A Robin wall in a linear-plus-quartic potential

(a) A particle on x > 0, with ψ′(0) = −(1/2)ψ(0), has H = −d²/dx² + V with V = 9x⁴ − x/4 (ħ²/2m = 1). Enclose its lowest energy E₀.
(b) A particle on x > 0, with ψ′(0) = −ψ(0), has H = −d²/dx² + V with V = 9x⁴ − x/4 (ħ²/2m = 1). Enclose its lowest energy E₀.

Bounds are rounded outwards (lower ones down, upper ones up). Gaps and percentages come from the rounded numbers as printed.

(a) The energy is ∫(ψ′² + Vψ²) − (1/2)ψ(0)². Completing the square with any W gives ∫((ψ′ + Wψ)² + Uψ²), with U = V + W′ − W², plus a boundary term. The boundary term is (W(0) − 1/2)ψ(0)², so W(0) = 1/2 gives E₀ ≥ inf U.

For W = 1/2, U = 9x⁴ − x/4 − 1/4, and
  U + 1/3 = 9x⁴ − x/4 + 1/12 = (x − 1/4)²(9x² + 9x/2 + 4/3) + 17x²/48 + 13x/96 ≥ 0
so E₀ ≥ −1/3 > −0.34.

With W = 1/2 + ax, inf U is largest near a = 1.36. For W = 1/2 + x, U = 9x⁴ − x/4 + 1 − (x² + x + 1/4), and
  U − 1/4 = 9x⁴ − x² − 5x/4 + 1/2 = x(x − 1/3)²(9x + 6) + 2(x − 1/2)² + x/12 ≥ 0
so E₀ ≥ 1/4 = 0.25.

With W = 1/2 + ax + bx², inf U is largest near a = 1.19 and b = 1.48. For W = 1/2 + 7x/6 + 5x²/3, U = 9x⁴ − x/4 + 10x/3 + 7/6 − (25x⁴/9 + 35x³/9 + 109x²/36 + 7x/6 + 1/4), and
  U − 11/12 = 56x⁴/9 − 35x³/9 − 109x²/36 + 23x/12 = x(x − 2/3)²(56x/9 + 24023/5616) + (27/208)x(x − 28/81)² ≥ 0
so E₀ ≥ 11/12 > 0.91.

Upper bound. In this form of the energy a trial state needs no condition at 0. Take ψ = (1 + 3x)φ with φ = e^(−3x), so that ψ′/φ = −9x. Averaging over the normalized φ², ⟨xⁿ⁺¹⟩/⟨xⁿ⟩ = (n + 1)/6, so ⟨x⟩ = 1/6, ⟨x²⟩ = 1/18, ⟨x³⟩ = 1/36, ⟨x⁴⟩ = 1/54, ⟨x⁵⟩ = 5/324 and ⟨x⁶⟩ = 5/324. Then
  norm = ⟨9x² + 6x + 1⟩ = 1/2 + 1 + 1 = 5/2
  kinetic = ⟨81x²⟩ = 9/2
  potential = ⟨81x⁶ + 54x⁵ + 9x⁴ − 9x³/4 − 3x²/2 − x/4⟩ = 5/4 + 5/6 + 1/6 − 1/16 − 1/12 − 1/24 = 33/16
Also ψ(0)²/∫φ² = 6, so E₀ ≤ (9/2 + 33/16 − 3)/(5/2) = 57/40 < 1.43.

So 0.91 ≤ E₀ ≤ 1.43, a gap of 37% of the height above the sum of min V and the bare contact level (1.39). Numerically (uncertified) E₀ ≈ 1.109. On the same scale the lower bounds −0.34, 0.25 and 0.91 miss it by 104%, 62% and 14%, and the upper by 23%.

(b) The energy is ∫(ψ′² + Vψ²) − ψ(0)². The boundary term is (W(0) − 1)ψ(0)², so W(0) = 1 gives E₀ ≥ inf U.

For W = 1, U = 9x⁴ − x/4 − 1, and
  U + 26/25 = 9x⁴ − x/4 + 1/25 = 9(x² − 3/80)² + (4/7)(x − 7/32)² + 29x²/280 ≥ 0
so E₀ ≥ −26/25 = −1.04.

With W = 1 + ax + bx², inf U is largest near a = 0.677 and b = 1.56. For W = 1 + 2x/3 + 3x²/2, U = 9x⁴ − x/4 + 3x + 2/3 − (9x⁴/4 + 2x³ + 31x²/9 + 4x/3 + 1), and
  U + 1/3 = 27x⁴/4 − 2x³ − 31x²/9 + 17x/12 = x(x − 1/2)²(27x/4 + 1093/288) + (275/288)x(x − 7/10)² ≥ 0
so E₀ ≥ −1/3 > −0.334.

Upper bound. Take ψ = (1 + 2x)φ with φ = e^(−3x), so that ψ′/φ = −6x − 1. Averaging over the normalized φ², ⟨xⁿ⁺¹⟩/⟨xⁿ⟩ = (n + 1)/6, so ⟨x⟩ = 1/6, ⟨x²⟩ = 1/18, ⟨x³⟩ = 1/36, ⟨x⁴⟩ = 1/54, ⟨x⁵⟩ = 5/324 and ⟨x⁶⟩ = 5/324. Then
  norm = ⟨4x² + 4x + 1⟩ = 2/9 + 2/3 + 1 = 17/9
  kinetic = ⟨36x² + 12x + 1⟩ = 2 + 2 + 1 = 5
  potential = ⟨36x⁶ + 36x⁵ + 9x⁴ − x³ − x² − x/4⟩ = 5/9 + 5/9 + 1/6 − 1/36 − 1/18 − 1/24 = 83/72
Also ψ(0)²/∫φ² = 6, so E₀ ≤ (5 + 83/72 − 6)/(17/9) = 11/136 < 0.081.

So −0.334 ≤ E₀ ≤ 0.081, a gap of 48% of the height above the sum of min V and the bare contact level (0.870). Numerically (uncertified) E₀ ≈ −0.1657. On the same scale the lower bounds −1.040 and −0.334 miss it by 100% and 19%, and the upper by 28%.